Weighted cluster bounds for the extended Hubbard model of poly(1,4-fulvenylene)

An infinite chain of C6H4 units is modelled by one π orbital on each of the sites A, B, C, D, E, F (carbon). Each cell's bonds, with the far end's cell offset in brackets, are of five types:
  α: A–B, C–D, with t = 2.6
  β: E–F, with t = 2.6
  γ: A–E, D–E, with t = 2.2
  δ: B–C, with t = 2.2
  ζ: D–A(1), with t = 2.2
Coordination numbers are 3 for A, D and E, 2 for B and C, and 1 for F.

  H = Σ_bonds [−t T_ij + V q_i q_j] + Σ_sites (U/2) q_i²,

with T_ij = Σ_σ (c†_iσ c_jσ + h.c.) and q_i = n_i − 1. Here V = 2 and U = 8. Energies are in eV. There is n = 1 electron per site, and e is the ground-state energy per site. How well do clusters of 2 to 8 sites bound e from below?

Bounds are rounded outwards (lower ones down, upper ones up), and levels are rounded down unless marked “about”. Unless stated otherwise, gaps and percentages come from the printed numbers.

Single bonds. Sharing each site's terms equally among its bonds writes H as a sum of two-site operators h.
  α, 2 per cell (1 = A, 2 = B): h = −2.6 T_12 + 2 q_1 q_2 + (4/3) q_1² + 2 q_2². With N = 0 to 4 electrons the lowest levels are 16/3, 5/3 − (1/15)√1546 ≥ −0.9547, 2/3 − (2/15)√1546 ≥ −4.5759, 5/3 − (1/15)√1546 ≥ −0.9547 and 16/3.
  β, 1 per cell (1 = E, 2 = F): h = −2.6 T_12 + 2 q_1 q_2 + (4/3) q_1² + 4 q_2². The levels are 22/3, 8/3 − (1/15)√1921 ≥ −0.2553, −3.7939, 8/3 − (1/15)√1921 ≥ −0.2553 and 22/3.
  γ, 2 per cell (1 = A, 2 = E): h = −2.2 T_12 + 2 q_1 q_2 + (4/3)(q_1² + q_2²). The levels are 14/3, −13/15, −4.0793, −13/15 and 14/3.
  δ, 1 per cell (1 = B, 2 = C): h = −2.2 T_12 + 2 q_1 q_2 + 2(q_1² + q_2²). The levels are 6, −0.2, 1 − 0.2√509 ≥ −3.5123, −0.2 and 6.
  ζ, 1 per cell (1 = D, 2 = A): the same h as γ.
The minima add, so e ≥ [2 × (−4.5759) − 3.7939 + 2 × (−4.0793) − 3.5123 − 4.0793]/6 ≥ −4.7827.

Upper bounds come from trial states. Uncorrelated sites, filled at random so as to minimize just the on-site terms, have energy 0. A Hartree–Fock state in a doubled cell (local spins up to 0.28, hardly any net spin) gives e ≤ −1.6809. Matrix-product states of bond dimension 16, 40 and 100 give e ≤ −1.9014, −1.9382 and −1.9424. A gap is the distance from a lower bound to −1.9424, relative to the energy 1.9424 gained over the uncorrelated sites.

Anderson's clusters. Averaging a ground state over the lattice's symmetries keeps its energy and gives equivalent terms equal means. The equivalent sites are A ~ D and B ~ C. So if a cluster operator h has the same total coefficient, for each type of term, as one cell of H − μ Σ q_i, then 6e = ⟨h⟩, which is at least the lowest level λ of h over all sectors of particle number and Sᶻ. Each bound has its own best μ, and a cluster's means refer to a mixture of the lowest states of h with the right density. Several clusters (I, II, …) may share h, and then their λ add. In equal sharing, each of them counts once for every symmetric copy that it has per cell. The table gives the lower bound on e when each total is shared equally, and when the shares are optimized. Sites are named by position, so B1 is site B of cell 1.
row | sites | shape | bonds | largest sector | equal weights | optimized | gap | seconds
(a) | A0 B0 E0; A0 E0 F0; A0 B0 C0; C0 D0 A1 | path; path; path; path | 1α 1γ; 1β 1γ; 1α 1δ; 1α 1ζ | 9 | −3.0867 | −2.8592 | 47% | 0.5
(b) | A0 B0 C0; A0 E0 F0; C0 D0 A1 | path; path; path | 1α 1δ; 1β 1γ; 1α 1ζ | 9 | −3.1772 | −3.0150 | 55% | 0.3
(c) | C0 D0 E0 A1; A0 D0 E0 F0; A0 B0 C0 D0 | star; star; path | 1α 1γ 1ζ; 1β 2γ; 2α 1δ | 36 | −2.6213 | −2.2841 | 18% | 0.7
(d) | C0 D0 E0 F0 A1; A0 B0 C0 D0 E0 | tree; 5-ring | 1α 1β 1γ 1ζ; 2α 2γ 1δ | 100 | −2.5243 | −2.2686 | 17% | 0.6
(e) | B0 C0 D0 E0 A1; A0 B0 D0 E0 F0 | tree; tree | 1α 1γ 1δ 1ζ; 1α 1β 2γ | 100 | −2.7832 | −2.2537 | 16% | 1
(f) | B0 C0 D0 E0 F0 A1; A0 B0 C0 D0 E0 F0 | tree; 5-ring, one dangling site | 1α 1β 1γ 1δ 1ζ; 2α 1β 2γ 1δ | 400 | −2.4475 | −2.1702 | 12% | 3
(g) | A0 B0 C0 D0 E0 F0 A1 | 5-ring, two dangling sites | 2α 1β 2γ 1δ 1ζ | 1225 | −2.1851 | −2.0642 | 6.3% | 2
(h) | D0 A1 B1 C1 D1 E1 F1 A2 | 5-ring, three dangling sites | 2α 1β 2γ 1δ 2ζ | 4900 | −2.1510 | −2.0394 | 5.0% | 10
With equal weights (e) loses to some smaller cluster. Optimized, (g) with 7 sites beats every equal-weight row.

Number the sites as listed, from 1. Row (g) has bonds α 12 34, β 56, γ 15 45, δ 23, ζ 47. In its certificate, at μ = 0.21, h is the sum over rows of the coefficient times the average of the operators.
operators | equal share | mean at equal shares (uncertified) | optimized coefficient, rounded
T_ij on α bonds, total −5.2:
  T_12 | 1/2 | 1.52 | −1.32
  T_34 | 1/2 | 1.14 | −3.88
T_ij on γ bonds, total −4.4:
  T_15 | 1/2 | 0.69 | −1.47
  T_45 | 1/2 | 0.55 | −2.93
q_i² on A and D, total 8:
  q_1² | 1/3 | 0.33 | 0.19
  q_4² | 1/3 | 0.40 | 7.68
  q_7² | 1/3 | 0.25 | 0.13
q_i² on B and C, total 8:
  q_2² | 1/2 | 0.33 | 3.14
  q_3² | 1/2 | 0.28 | 4.86
q_i q_j on α bonds, total 4:
  q_1 q_2 | 1/2 | −0.23 | 0.6
  q_3 q_4 | 1/2 | −0.15 | 3.4
q_i q_j on γ bonds, total 4:
  q_1 q_5 | 1/2 | −0.08 | 1.04
  q_4 q_5 | 1/2 | −0.06 | 2.96
q_i on A and D, total −0.42:
  q_1 | 1/3 | 0.01 | 0.06
  q_4 | 1/3 | 0.01 | −0.17
  q_7 | 1/3 | −0.02 | −0.31
q_i on B and C, total −0.42:
  q_2 | 1/2 | 0.01 | −0.19
  q_3 | 1/2 | 0.02 | −0.23
The terms that leave no choice add −2.6 T_56 − 2.2 T_23 − 2.2 T_47 + 4 q_5² + 4 q_6² + 2 q_5 q_6 + 2 q_2 q_3 + 2 q_4 q_7 − 0.21 q_5 − 0.21 q_6.
With 0, 1, 2, … electrons the lowest levels are about 39.26, 19.96, 7.35, −0.82, −6.41, −10.30, −12.11, −12.385, −12.383, −11.15, −8.00, −2.24, 5.72, 17.82, 36.74. The proved minimum gives e ≥ −12.3848/6 ≥ −2.0642. Equal weights let ⟨T_12⟩ exceed ⟨T_34⟩ by 0.38, and the optimum brings both to about 1.24.

Reweighting (g) gains 0.1209, or 50% of its gap at equal weights. By the unrounded bounds of separate runs, reweighting only q_i² gives 38% of that gain, only T_ij gives 26%, only q_i q_j gives 7% and only q_i gives under 1%. Reweighting all but q_i² gives 30%, all but T_ij gives 67%, all but q_i q_j gives 96% and all but q_i gives 98%.

The gap 0.1218 of (g) splits among the terms of H by the difference of their uncertified means:
term | coefficient per site | mean in the bound | in the best trial state | part of the gap
T_ij on α bonds | −13/15 | 1.2414 | 1.4680 | −0.196
T_ij on β bonds | −13/30 | 1.5369 | 1.5955 | −0.025
T_ij on γ bonds | −11/15 | 0.6463 | 0.5623 | 0.062
T_ij on δ bonds | −11/30 | 1.0682 | 0.7144 | 0.130
T_ij on ζ bonds | −11/30 | 1.1748 | 0.6669 | 0.186
q_i² on A and D | 4/3 | 0.3445 | 0.3286 | −0.021
q_i² on B and C | 4/3 | 0.3244 | 0.3029 | −0.029
q_i² on E | 2/3 | 0.3335 | 0.3192 | −0.010
q_i² on F | 2/3 | 0.2624 | 0.2626 | 0.0001
q_i q_j on α bonds | 2/3 | −0.1598 | −0.1968 | −0.025
q_i q_j on β bonds | 1/3 | −0.2087 | −0.2192 | −0.004
q_i q_j on γ bonds | 2/3 | −0.0699 | −0.0565 | 0.009
q_i q_j on δ bonds | 1/3 | −0.1248 | −0.0753 | 0.017
q_i q_j on ζ bonds | 1/3 | −0.1521 | −0.0691 | 0.028

Result: −2.0394 ≤ e ≤ −1.9424 eV, a gap of 5.0%. The lower bound comes from row (h), by a separate certificate that is not shown. The best mean-field energy found, −1.6809, is too high by 0.2615 to 0.3585.